Local-energy lower bounds in the S sector of charges −3, −1, +6 with masses 1, 1, 12

Particles 1, 2 and 3 have charges −3, −1, +6 and masses 1, 1, 12, and move in continuous space. With ħ = 1,
H = p₁²/2 + p₂²/2 + p₃²/24 − 18/r₁ − 6/r₂ + 3/r₁₂,
where r₁ and r₂ are measured from particle 3 and p₃ = −p₁ − p₂.
The S sector has L = 0 and even parity. Its continuum starts at E∞ = −149.53846153…, the 1s energy of the pair (1, 3), whose reduced mass is about 0.9231. Bound the bottom E₁ of its spectrum from below without knowing any higher level, with gaps relative to the binding energy B = E∞ − E₁.

Bounds and the final range are rounded outwards (lower ends down, upper ends up). Gaps come from the printed numbers.

Barta's inequality. Take φ = exp(−S), which needn't be normalizable. Writing ψ = φf gives ⟨H⟩ = ∫ |φ|² Σᵢ|∇ᵢf|²/(2mᵢ) + ⟨Hφ/φ⟩, so E₁ is at least the infimum of the local energy Hφ/φ = V + Σᵢ(ΔᵢS − |∇ᵢS|²)/(2mᵢ). The poles of the potential V cancel if S's slope in each distance is exactly that pair's reduced mass times its attraction, here (12/13) × 18, (12/13) × 6 and −0.5 × 3. That gives S₀ ≈ 16.6154r₁ + 5.53846r₂ − 1.5r₁₂ and, with θᵢ the angle at particle i,
Hφ/φ ≈ −168.4 + 24.9 cos θ₁ + 8.3 cos θ₂ − 7.7 cos θ₃.
This is least on a straight line, since a stationary triangle would need all three cosines' coefficients to share a strict sign. With particle 1, 2 or 3 in the middle it is −192.7, −159.5 or −127.5, so E₁ ≥ −192.7. Dropping the repulsion and p₃² gives −180, which is better. From above, 140 Hylleraas terms give E₁ ≤ −154.130, which sets the scale B ≈ 4.592.

Cubic corrections. Take S = S₀ + P/(ℓ² + r₁² + r₂²) with ℓ = 0.2, where the cubic P leaves those slopes unchanged wherever two particles meet. Hφ/φ is concave in P, so the best P solves a convex problem. Its terms were dropped one at a time, always the one least missed on a sample of triangles. The table admits them in the reverse order, and gives the best bound so far:
term added | E₁ ≥ | gap/B
r₂(r₁² − r₁₂²) | −192.7 | 8.4
r₁₂² | −180.4 | 5.7
r₁³ | −168.2 | 3.1
r₂³ | −167.8 | 3.0
r₁₂³ | −167.3 | 2.9
[r₁r₂(r₁ + r₂ − r₁₂) + r₁₂(r₁² + r₂²)/2] | −166.1 | 2.6
r₁(r₂² − r₁₂²) | −162.84 | 1.9
r₂² | −161.4 | 1.6
r₁² | −160.57 | 1.4
r₁₂(r₁² − r₂²) | −160.36 | 1.4
With all the terms, ℓ = 0.07 gives −160.18, ℓ = 0.5 gives −164.12 and ℓ = 1 gives −169.1.

Certificates. Clearing denominators turns Hφ/φ − E into a polynomial of degree 11, and its Bernstein coefficients are checked to be nonnegative on boxes of size and shape that cover all triangles, however large. With P's coefficients rounded, which can cost a little,
P = 0.0823r₁₂² − 1.26r₂(r₁² − r₁₂²) proves E₁ ≥ −180.5;
P = 0.18r₁₂² − 1.1r₁³ − 0.77r₂(r₁² − r₁₂²) proves E₁ ≥ −168.9;
P = 0.29r₁² + 0.213r₂² + 0.128r₁₂² − 2.08r₁³ − 1.76r₂³ − 0.994r₁₂³ − 1.03r₁(r₂² − r₁₂²) − 1.98r₂(r₁² − r₁₂²) + 1.35[r₁r₂(r₁ + r₂ − r₁₂) + r₁₂(r₁² + r₂²)/2] proves E₁ ≥ −160.65. On a few triangles, the local energy of S₀ compares as follows with that for the last P, whose three parts use the unrounded slopes:
r₁, r₂, r₁₂ | Hφ/φ for S₀ | S's three slopes | V | terms linear in S | quadratic term | Hφ/φ
0.07, 0.14, 0.07 | −192.7 | 16.6, 5.01, −0.639 | −257.1 | 279.0 | −177.1 | −155.2
0.07, 0.14, 0.21 | −127.5 | 16.6, 5.72, −0.380 | −285.7 | 291.3 | −151.6 | −146.0
0.07, 0.35, 0.28 | −192.7 | 16.5, 3.80, 0.407 | −263.6 | 268.4 | −155.4 | −150.6
0.07, 0.35, 0.42 | −127.5 | 16.6, 4.20, 0.155 | −267.1 | 265.1 | −155.7 | −157.7
0.14, 0.07, 0.07 | −159.5 | 15.9, 5.50, −0.784 | −171.4 | 182.8 | −152.7 | −141.3
0.14, 0.21, 0.28 | −142.1 | 15.9, 4.97, −0.00724 | −146.4 | 137.9 | −147.9 | −156.4
0.14, 0.7, 0.7 | −158.5 | 16.4, 3.57, 0.450 | −132.9 | 131.5 | −156.2 | −157.6
0.35, 0.14, 0.28 | −152.9 | 14.5, 5.60, −0.266 | −83.6 | 82.5 | −131.5 | −132.6

What holds the cubic bound down at ℓ = 0.2. The dual optimum (uncertified) is a distribution over the triangles where Hφ/φ is least. Each row merges nearby triangles and shows the heaviest:
weight | r₁, r₂, r₁₂
62% | 0.089, 0.294, 0.337
15% | 0.0777, 0.0820, 0.0043 (flat)
12% | infinitely large, as ≈ 0 : 1.00 : 1.00 (flat)
5% | ≈ 0, 0.189, 0.189 (flat)
4% | infinitely large, as 1.00 : 1.00 : ≈ 0 (flat)
1% | infinitely large, as 0.13 : 1.00 : 0.96
1% | all others

Higher degrees. Take S = S₀ + P/(ℓ² + r₁² + r₂²)ⁿ, with P of degree 2n + 1 and ℓ from a coarse scan:
n | coefficients | ℓ | E₁ ≥ | gap/B | seconds
1 | 10 | 0.07 | −160.18 | 1.3 | 1
2 | 40 | 0.2 | −154.756 | 0.14 | 6
3 | 98 | 0.1 | −154.258 | 0.028 | 40
So −154.258 ≤ E₁ ≤ −154.130. The binding energy lies between 4.591 and 4.720.